Adsorbed layer on the stuffed kagome lattice, with a hard core, V₁′, V₂′, ε_A and ε_B

The infinite stuffed kagome lattice consists of the integer points (x, y), of type A where x and y are both even and B elsewhere, with metric R² = x² + xy + y². Each site has an occupation n = 0 or 1, and H = Σ V nᵢnⱼ, counting each pair once, with couplings labelled by symmetry class. No two particles may form a pair of class 1. A particle also costs ε_A on type A and ε_B on type B. The particles model adatoms on the top (A) and bridge (B) sites of a close-packed layer, ignoring any lower symmetry of the substrate.

class | R² | example | pairs per site
1 | 1 | (0,0) to (1,0), A–B | 3/2
1′ | 1 | (1,0) to (0,1), B–B | 3/2
2′ | 3 | (−1,0) to (0,1), B–B | 3/2

Bound the least energy per site E₀ at each coverage θ from 0 to close packing, for (V₁′, V₂′, ε_A, ε_B) = (20, 3, 5, 0), (5, 1, 0, 3), (12, 10, 3, 0), (5, −1, 5, 0), (−12, 11, 0, 6) and (5, 2, 0, 2).

With spatial averages θ = ⟨n⟩ and P = ⟨nᵢnⱼ⟩, the energy per site is E = (3/2)V₁′P₁′ + (3/2)V₂′P₂′ + (1/4)ε_A θ_A + (3/4)ε_B θ_B. An inequality that holds in every state of a small cluster can be averaged over all the cluster's symmetry images. That makes it a linear constraint on these moments in any configuration, periodic or not. Below, a, b, c, … are the values on a cluster's sites, in order, and brackets give the classes of their pairs. Coexisting domains of two structures attain the chord between their points (θ, E). Kanamori's method proves a chord to be E₀ by writing E minus the chord as a sum of nonnegative terms. Overall θ = (θ_A + 3θ_B)/4.

For (20, 3, 5, 0), E = (5/4)θ_A + 30P₁′ + (9/2)P₂′. A search of periodic cells suggests these structures, with moments (θ_A, θ_B, P₁′, P₂′):
I: the empty lattice; (0, 0, 0, 0); θ = 0, E = 0
II: particles only at (1,0), with periods (2,0), (0,2) (4-site cell); (0, 1/3, 0, 0); θ = 1/4, E = 0
III: particles only where x − y ≡ 0 mod 3 (12-site √3×√3 cell); (1/3, 1/3, 0, 1/3); θ = 1/3, E = 23/12
IV: particles only where y ≡ 1 mod 2 (4-site cell); (0, 2/3, 1/3, 1/3); θ = 1/2, E = 23/2
V: vacancies on type A and particles on type B; (0, 1, 1, 1); θ = 3/4, E = 69/2

Chord I–II is exact, as E = (5/4)θ_A + 30P₁′ + (9/2)P₂′ ≥ 0.
On the equilateral triangle a (1,0), b (0,1), c (1,1) [types BBB; all pairs in class 1′], the integer N = a+b+c has ⟨N⟩ = 3θ_B and ⟨N²⟩ = 3θ_B + 6P₁′, so (N−1)(N−2) ≥ 0 gives L₁ = 1 − 3θ_B + 3P₁′ ≥ 0.
On the rhombus a (0,0), b (1,0), c (−1,1), d (0,1) [types ABBB; ab, ac, ad excluded; bd, cd in class 1′; bc in 2′], N = a+b+c+d has ⟨N⟩ = θ_A + 3θ_B and ⟨N²⟩ = θ_A + 3θ_B + 4P₁′ + 2P₂′, so (N−1)(N−2) ≥ 0 gives L₂ = 1 − θ_A − 3θ_B + 2P₁′ + P₂′ ≥ 0.
Chord II–III is exact, as E − (23θ − 23/4) = (5/4)L₁ + (9/2)L₂ + (69/4)P₁′ ≥ 0.
On (0,0), (1,0), (0,1) [types ABB; ab, ac excluded; bc in 1′], (a+b+c−1)(a+b+c−2) ≥ 0 gives L₃ = 1 − θ_A − 2θ_B + P₁′ ≥ 0.
Chord III–IV is exact, as E − ((115/2)θ − 69/4) = (33/8)L₁ + (9/2)L₂ + (69/8)L₃ ≥ 0.
On (−1,0), (0,1) [types BB; in class 2′], L₄ = ⟨(1−a)(1−b)⟩ = 1 − 2θ_B + P₂′ ≥ 0.
Chord IV–V is exact, as E − (92θ − 69/2) = 30L₃ + (9/2)L₄ + (33/4)θ_A ≥ 0.
Also 3/4 − θ = (1/4)L₃ + (1/4)(1 − θ_B) + (1/4)(1 − P₁′), so V is close-packed.

So at chemical potential μ the ground state has θ = 1/4 for 0 < μ < 23, θ = 1/3 for 23 < μ < 115/2 and θ = 1/2 for 115/2 < μ < 92. A linear program at fixed θ also bounds E₀, starting from the range that the one-site moments leave each term alone (Fréchet's inequalities). The table gives its bound at the θ of II, III, IV and V as larger clusters are admitted, and the worst gap there, relative to |E| = 69/2 of V.

θ | 1/4 | 1/3 | 1/2 | 3/4 | gap
each term alone (Fréchet) | 0 | 0 | 5/8 | 51/4 | 63%
plus L on ≤ 3 sites | 0 | 5/12 | 23/2 | 69/2 | 4.3%
plus L on ≤ 4 sites | 0 | 23/12 | 23/2 | 69/2 | 0

For (5, 1, 0, 3), E = (9/4)θ_B + (15/2)P₁′ + (3/2)P₂′. The candidates are:
I: θ = 0, E = 0
VI: particles on type A and vacancies on type B; (1, 0, 0, 0); θ = 1/4, E = 0
III: θ = 1/3, E = 5/4
IV: θ = 1/2, E = 9/2
V: θ = 3/4, E = 45/4

Chord I–VI is exact, as E = (9/4)θ_B + (15/2)P₁′ + (3/2)P₂′ ≥ 0.
Chord VI–III is exact, as E − (15θ − 15/4) = (3/2)L₂ + (9/4)L₃ + (9/4)P₁′ ≥ 0.
Chord III–IV is exact, as E − ((39/2)θ − 21/4) = (3/8)L₁ + (3/2)L₂ + (27/8)L₃ ≥ 0.
Chord IV–V is exact, as E − (27θ − 9) = (15/2)L₃ + (3/2)L₄ + (3/4)θ_A ≥ 0.
So θ = 1/4 for 0 < μ < 15, θ = 1/3 for 15 < μ < 39/2 and θ = 1/2 for 39/2 < μ < 27. At θ = 3/4 the linear program's bound, with Fréchet's inequalities always kept, drops from 45/4 to 15/2 without L₃. No other single L matters there.

For (12, 10, 3, 0), E = (3/4)θ_A + 18P₁′ + 15P₂′. The candidates are:
I: θ = 0, E = 0
II: θ = 1/4, E = 0
IV: θ = 1/2, E = 11
V: θ = 3/4, E = 33

Chord I–II is exact, as E = (3/4)θ_A + 18P₁′ + 15P₂′ ≥ 0.
On the centred triangle a (1,−1), b (−1,0), c (0,0), d (0,1) [types BBAB; ac, bc, cd excluded; ab, ad, bd in 2′], N = a+b+c+d has ⟨N⟩ = θ_A + 3θ_B and ⟨N²⟩ = θ_A + 3θ_B + 6P₂′, so (N−1)(N−2) ≥ 0 gives L₅ = 1 − θ_A − 3θ_B + 3P₂′ ≥ 0.
Chord II–IV is exact, as E − (44θ − 11) = (3/4)L₁ + (63/8)L₂ + (19/8)L₅ ≥ 0.
On (−1,0), (0,0), (0,1) [types BAB; ab, bc excluded; ac in 2′], (a+b+c−1)(a+b+c−2) ≥ 0 gives L₆ = 1 − θ_A − 2θ_B + P₂′ ≥ 0.
Chord IV–V is exact, as E − (88θ − 33) = 18L₃ + (47/4)L₄ + (13/4)L₆ ≥ 0.
So θ = 1/4 for 0 < μ < 44 and θ = 1/2 for 44 < μ < 88.

For (5, −1, 5, 0), E = (5/4)θ_A + (15/2)P₁′ − (3/2)P₂′. The candidates are:
I: θ = 0, E = 0
VII: particles only at (0,1), (3,1), (1,2), with periods (2,2), (−2,4) (12-site √3×√3 cell); (0, 1/3, 0, 1/3); θ = 1/4, E = −1/2
III: θ = 1/3, E = −1/12
VIII: particles only at (1,0), (0,1), (2,1), (3,1), (1,2), (1,3), with periods (2,2), (−2,4) (12-site √3×√3 cell); (0, 2/3, 1/3, 2/3); θ = 1/2, E = 3/2
V: θ = 3/4, E = 6

On the sites of L₄, L₇ = ⟨a(1−b)⟩ = θ_B − P₂′ ≥ 0.
Chord I–VII is exact, as E + 2θ = (3/2)L₇ + (7/4)θ_A + (15/2)P₁′ ≥ 0.
Chord VII–III is exact, as E − (5θ − 7/4) = (7/4)L₁ + (3/2)L₇ + (9/4)P₁′ ≥ 0.
Chord III–VIII is exact, as E − ((19/2)θ − 13/4) = (17/8)L₁ + (9/8)L₃ + (3/2)L₇ ≥ 0.
Chord VIII–V is exact, as E − (18θ − 15/2) = (15/2)L₃ + (3/2)L₇ + (17/4)θ_A ≥ 0.
So θ = 1/4 for −2 < μ < 5, θ = 1/3 for 5 < μ < 19/2 and θ = 1/2 for 19/2 < μ < 18.

For (−12, 11, 0, 6), E = (9/2)θ_B − 18P₁′ + (33/2)P₂′. The candidates are:
I: θ = 0, E = 0
IX: particles only where y ≡ 1 mod 4 (8-site cell); (0, 1/3, 1/6, 0); θ = 1/4, E = −3/2
X: particles only at (1,0), (0,1), (1,1), (1,2), with periods (2,0), (−2,4) (8-site cell); (0, 2/3, 1/2, 1/3); θ = 1/2, E = −1/2
V: θ = 3/4, E = 3

On (1,0), (−1,1), (0,1) [types BBB; ac, bc in 1′; ab in 2′], (a+b−c)(a+b−c−1) ≥ 0 gives L₈ = θ_B − 2P₁′ + P₂′ ≥ 0.
Chord I–IX is exact, as E + 6θ = 9L₈ + (3/2)θ_A + (15/2)P₂′ ≥ 0.
Chord IX–X is exact, as E − (4θ − 5/2) = (5/2)L₅ + 9L₈ + (3/2)θ_A ≥ 0.
Chord X–V is exact, as E − (14θ − 15/2) = (15/2)L₆ + 9L₈ + 4θ_A ≥ 0.
So θ = 1/4 for −6 < μ < 4 and θ = 1/2 for 4 < μ < 14.

For (5, 2, 0, 2), E = (3/2)θ_B + (15/2)P₁′ + 3P₂′. The candidates are:
I: θ = 0, E = 0
VI: θ = 1/4, E = 0
IV: θ = 1/2, E = 9/2
V: θ = 3/4, E = 12

Chord I–VI is exact, as E = (3/2)θ_B + (15/2)P₁′ + 3P₂′ ≥ 0.
Chord VI–IV is exact, as E − (18θ − 9/2) = 3L₂ + (3/2)L₃ ≥ 0.
Chord IV–V is exact, as E − (30θ − 21/2) = (15/2)L₃ + 3L₄ ≥ 0.
So θ = 1/4 for 0 < μ < 18 and θ = 1/2 for 18 < μ < 30.

The searches whose results were kept took 0.01 s, with candidate clusters and inequalities already listed.